Closed walks for free fermions on an infinite decorated chain of four sites per cell

Each site has one fermion mode, and the number of particles is free. H is the sum of h over all shifts of the site numbers by multiples of 4. Enclose the ground-state energy per cell, e₀, for
  (a) h = (−2c₁†c₂ − 3c₁†c₄ − 2c₁†c₆ − 2c₂†c₆ − c₃†c₄ − 3c₃†c₅ − 2c₃†c₈ + h.c.)
  (b) h = (−c₁†c₂ − c₁†c₄ − c₁†c₆ − c₂†c₆ − c₃†c₄ − c₃†c₅ − c₃†c₈ + h.c.)
  (c) h = (c₁†c₂ − c₁†c₄ − c₁†c₆ − 2c₂†c₆ + c₃†c₄ − 2c₃†c₅ − 2c₃†c₈ + h.c.) + c₁†c₁ − c₂†c₂ − c₃†c₃ + c₄†c₄

Bounds, including intermediate ones, are rounded outwards (lower ones down, upper ones up). Percentages come from the rounded numbers as printed.

(a) Let T be the one-particle matrix, with traces per cell. Filling its negative levels gives e₀ = (tr T − S)/2, with S = tr |T|. S is bounded through the traces of powers of T, which are sums over closed walks. Here tr T = 0. Applied to each site's unit vector, T, T² and T³ give the nonzero amplitudes (with × marking repeats)
  site 1: {−3 ×2, −2 ×2}, {3 ×2, 4 ×6, 6 ×2, 26}, {−93 ×2, −76 ×2, −52, −25 ×2, −18 ×4, −16 ×2, −8 ×4}
  site 2: {−2 ×4}, {4 ×8, 6 ×4, 16}, {−76 ×2, −56 ×2, −32, −30 ×2, −24 ×2, −18 ×2, −16 ×4, −12 ×2, −8 ×4}
  site 3 (and 4, in another order): {−3, −2, −1}, {2 ×2, 3, 6 ×3, 9, 14}, {−93, −48, −36, −30, −27, −24, −18 ×3, −12, −9 ×2, −4, −2}
Their squared norms add up to tr T² = 26 + 16 + 2·14 = 70, tr T⁴ = 862 + 528 + 2·402 = 2194 and tr T⁶ = 34868 + 24016 + 2·15752 = 90388. By Hölder's inequality, √((tr T²)³/tr T⁴) ≤ S ≤ √(n tr T²) for n sites. That is √(70³/2194) ≤ S ≤ √(4·70), or 12.5034 ≤ S ≤ 16.7333.

By the rows' sums of absolute values, every level has a size x between 0 and 10. Sum over the levels a polynomial that is nonnegative there, and whose only odd power is x:
  (x − 4)²(10 − x)(x + 18) = −x⁴ + 228x² − 1568x + 2880, so S ≤ (−2194 + 228·70 + 2880·4)/1568 ≤ 16.1263
  (x² − 10x + 21)²(x² + 20x + 121) = x⁶ − 137x⁴ + 9223x² − 42000x + 53361, so S ≤ (90388 − 137·2194 + 9223·70 + 53361·4)/42000 ≤ 15.4492
  x(x − 5)²(10 − x)(2x² + 40x + 225) = −2x⁶ + 325x⁴ − 18125x² + 56250x, so S ≥ (2·90388 − 325·2194 + 18125·70)/56250 ≥ 13.0929
Finally, e₀ = −S/2.

Hence −7.7246 ≤ e₀ ≤ −6.5464, a gap of 18% of the upper bound's depth below the spectrum's mean (at 0). A grid of wavevectors gives −7.459 (uncertified).

(b) Here tr T = 0. Applied to each site's unit vector, T, T² and T³ give the nonzero amplitudes
  site 1: {−1 ×4}, {1 ×10, 4}, {−7 ×2, −6 ×2, −4, −3 ×2, −2 ×6, −1 ×4}
  site 2: {−1 ×4}, {1 ×12, 4}, {−7 ×4, −4, −3 ×2, −2 ×8, −1 ×6}
  site 3 (and 4): {−1 ×3}, {1 ×7, 3}, {−6, −5 ×2, −3, −2 ×5, −1 ×5}
So tr T² = 4 + 4 + 2·3 = 14, tr T⁴ = 26 + 28 + 2·16 = 86 and tr T⁶ = 232 + 268 + 2·120 = 740. By Hölder's inequality, √(14³/86) ≤ S ≤ √(4·14), or 5.6486 ≤ S ≤ 7.4834.

Now x ≤ 4:
  (2x − 3)²(4 − x)(x + 7) = −4x⁴ + 139x² − 363x + 252, so S ≤ (−4·86 + 139·14 + 252·4)/363 = 870/121 ≤ 7.1901
  (x² − 5x + 5)²(x² + 10x + 30) = x⁶ − 35x⁴ + 575x² − 1250x + 750, so S ≤ (740 − 35·86 + 575·14 + 750·4)/1250 = 7.024
  x(x − 2)²(4 − x)(x² + 8x + 18) = −x⁶ + 26x⁴ − 232x² + 288x, so S ≥ (740 − 26·86 + 232·14)/288 = 73/12 ≥ 6.0833
Finally, e₀ = −S/2.

Hence −3.512 ≤ e₀ ≤ −3.0416, a gap of 15% of the upper bound's depth below the spectrum's mean (at 0). A grid of wavevectors gives −3.345.

(c) Here tr T = 0. Applied to each site's unit vector, T, T² and T³ give the nonzero amplitudes
  site 1: {−2, −1 ×2, 1 ×2}, {−2 ×3, −1 ×3, 2 ×4, 8}, {−24, −15, −11, −4, −3 ×3, 1, 2 ×2, 3 ×2, 4, 5, 6 ×2, 15}
  site 2: {−2 ×2, −1 ×2, 1}, {−2 ×3, −1, 1, 2 ×3, 3 ×2, 4 ×2, 11}, {−37 ×2, −19, −15, −8 ×4, −4 ×2, −3 ×2, 1 ×2, 2, 3 ×2, 4, 15}
  site 3: {−2 ×2, −1, 1}, {−2 ×3, −1, 2 ×3, 10}, {−24, −22, −18, −4, −2, 1, 3, 4 ×3, 5, 6, 15}
  site 4: {−2, −1, 1 ×2}, {−2 ×3, −1, 1, 2 ×2, 7}, {−22, −11, −3, −2, 1 ×3, 2, 3, 4, 15}
So tr T² = 8 + 11 + 10 + 7 = 36, tr T⁴ = 95 + 197 + 125 + 71 = 488 and tr T⁶ = 1330 + 3895 + 1748 + 875 = 7848. By Hölder's inequality, √(36³/488) ≤ S ≤ √(4·36), or 9.7778 ≤ S ≤ 12.

Now x ≤ 7:
  (x − 3)²(7 − x)(x + 13) = −x⁴ + 118x² − 600x + 819, so S ≤ (−488 + 118·36 + 819·4)/600 = 1759/150 ≤ 11.7267
  (x² − 6x + 8)²(x² + 12x + 44) = x⁶ − 48x⁴ + 1200x² − 3456x + 2816, so S ≤ (7848 − 48·488 + 1200·36 + 2816·4)/3456 = 4861/432 ≤ 11.2524
Finally, e₀ = −S/2.

Hence −5.6262 ≤ e₀ ≤ −4.8889, a gap of 15% of the upper bound's depth below the spectrum's mean (at 0). A grid of wavevectors gives −5.471.